The Hartree–Fock weight in difluorocarbene, from energy moments

Difluorocarbene, CF₂, lies in the yz plane, with z pointing from C along the bisector of its two equal bonds. It has C–F = 1.30 Å and ∠FCF = 105°. Ĥ is the Coulomb Hamiltonian of 16 electrons (8 more are frozen) in 11 orbitals: 2b₂² 4a₁² 3b₂² 5a₁² 1b₁² 1a₂² 4b₂² 6a₁² of Hartree–Fock (RHF) in cc-pVDZ, and the 3 virtual combinations closest to the STO-3G space. Its rounded integrals define a finite-basis problem, not the continuum one. Energies are in mEh, with totals counted from E(RHF) = −236.673 Eh. The Fock levels are 2b₂ −1668 (88% on F), 4a₁ −961 (76% on F), 3b₂ −823 (82% on F), 5a₁ −795 (85% on F), 1b₁ −774 (84% on F), 1a₂ −693 (100% on F), 4b₂ −679 (100% on F), 6a₁ −472 (77% on C), 2b₁ 153 (84% on C), 5b₂ 521 (71% on C) and 7a₁ 574 (64% on C). Percentages are uncertified weights of orbitals on sets of like atoms and, below, of vectors in excitations i → a of the RHF determinant (only the largest are listed).

ψ is the lowest of 2351 ¹A₁ states (in C₂v), with energy E₀. Bound w = |⟨Φ|ψ⟩|², for the RHF determinant Φ, from its Lanczos coefficients a_k (diagonal) and b_k, which encode its energy moments, and a sharp floor under the second level. Bounds are rounded outwards. Widths are taken from the printed bounds; other table entries, intermediate steps and diagnostics use unrounded values.

As exceptions, (V/D)², the share of the variance and the share of the slack come from the printed numbers.

The second ¹A₁ level (85% 6a₁² → 2b₁²), rounded down, is β = 376. A verified Cholesky factorization of Ĥ − β plus a rank-one term proves that only ψ lies below it (this step needs the whole matrix, and is not timed below). So w is Φ's whole weight below 376. These are the heaviest excitations in ψ, each with the norm V and mean energy D of its part of ĤΦ, and the first-order weight (V/D)² (all uncertified):
excitation | coupling V | energy D | (V/D)² | weight in ψ
6a₁² → 2b₁² | 59 | 458 | 0.017 | 0.011
1b₁ → 2b₁ | 0 | – | 0 | 0.0044
3b₂ 1b₁ → 2b₁ 5b₂ | 117 | 1833 | 0.0041 | 0.0037
6a₁² → 5b₂² | 83 | 1191 | 0.0049 | 0.0036
1a₂ 6a₁ → 2b₁ 5b₂ | 68 | 1166 | 0.0034 | 0.0028

Their V² make up 19% of the variance, b₁² = 387.07². With a₁ = 0, Cantelli's inequality gives w ≥ 376²/(376² + 387.07²) ≈ 0.485. Next, a₂ = 2202.65, so the Ritz values are 1101.325 ∓ √(1101.325² + 387.07²) = −66.04 and 2268.69. As E₀ is below the first, averaging (Ĥ − 2268.69)² in Φ gives w ≤ (387.07² + 2268.69²)/2334.73² ≈ 0.972 (Gauss). For the other side, the pivots of the Lanczos matrix minus β start from d₁ = −376, with d₂ = 2202.65 − 376 + 387.07²/376 = 2225.1. Closing the chain with a* = β + b₂²/d₂ = 376 + 1061.13²/2225.1 = 882.0 makes β an eigenvalue, with the levels −124.1, 376 and 2832.8 (Gauss–Radau) and the lowest eigenvector (1, −0.3205, 0.3381). No spectrum with these moments has less weight below β (Chebyshev–Markov–Stieltjes), so w ≥ 1/(1 + 0.3205² + 0.3381²) ≈ 0.821.

Repeating this for 10 steps (65 ms to find a_k and b_k), the lowest levels also enclose E₀ (Lehmann, Ritz). The last column uses the uncertified w = 0.94022:
k | a_k | b_k | d_k | a* | E₀ ≥ | E₀ ≤ | w ≥ | w ≤ | width/(1 − w)
1 | 0 | 387 | −376 | −22 | −398.5 | 0 | 0.485 | 1 | 8.6
2 | 2203 | 1061 | 2225 | 882 | −124.1 | −66.0 | 0.821 | 0.972 | 2.5
3 | 3670 | 2078 | 2788 | 1926 | −93.5 | −75.7 | 0.901 | 0.961 | 1.0
4 | 4947 | 2845 | 3022 | 3055 | −86.9 | −79.1 | 0.923 | 0.954 | 0.52
5 | 6388 | 3331 | 3333 | 3705 | −84.6 | −80.9 | 0.932 | 0.950 | 0.30
6 | 7280 | 3434 | 3576 | 3674 | −83.7 | −81.8 | 0.9364 | 0.9460 | 0.16
7 | 6316 | 2667 | 2642 | 3069 | −83.22 | −82.43 | 0.9384 | 0.9434 | 0.084
8 | 6070 | 3502 | 3002 | 4462 | −83.08 | −82.67 | 0.9393 | 0.9421 | 0.047
9 | 7076 | 2961 | 2614 | 3729 | −83.02 | −82.83 | 0.9397 | 0.9412 | 0.025
10 | 6478 | 2750 | 2749 | 3127 | −82.979 | −82.902 | 0.93995 | 0.94061 | 0.011

At k = 3, 65% of the slack is in the lower bound, whose spectrum puts 0.074 at 376. The true second level has 0.0042, and the heaviest excited levels have 0.0042 at 377 (85% 6a₁² → 2b₁²), 0.013 at 423 (65% 1b₁ → 2b₁) and 0.0032 at 1029 (30% 1b₁ 6a₁ → 2b₁ 7a₁), uncertified. Lowering β to 147 or 9 would leave w ≥ 0.778 or 0.377. Knowing E₀ = −82.95 would give Eckart's w ≥ 376/458.95 ≈ 0.819, and Gordon's w ≤ 1/(1 + (82.95/387.07)²) ≈ 0.957, and then [0.922, 0.948] at k = 2, [0.9349, 0.9438] at k = 3 and [0.9380, 0.9420] at k = 4.

Varying C–F, with new orbitals each time:
C–F | b₁ | a₂ | b₂ | β | w ≥ (Cantelli) | w at k = 2 | w later | heaviest excitation
1.10 Å | 384 | 2837 | 1147 | 522 | 0.649 | [0.908, 0.983] | [0.9649, 0.9687] at k = 6 | 0.75% 6a₁² → 2b₁²
1.30 Å | 387 | 2203 | 1061 | 376 | 0.485 | [0.821, 0.972] | [0.9384, 0.9434] at k = 7 | 1.1% 6a₁² → 2b₁²
1.50 Å | 385 | 1711 | 997 | 224 | 0.252 | [0.637, 0.956] | [0.8990, 0.9038] at k = 9 | 1.0% 1b₁ → 2b₁
1.80 Å | 375 | 1201 | 871 | 26 | 0.004 | [0.184, 0.925] | [0.8123, 0.8163] at k = 13 | 2.5% 1b₁ → 2b₁
2.10 Å | 370 | 889 | 751 | −103 | none | [0.002, 0.885] | [0.7018, 0.7062] at k = 18 | 6.8% 4b₂ 6a₁ → 7a₁ 5b₂

So w falls at each step from 1.10 Å to 2.10 Å.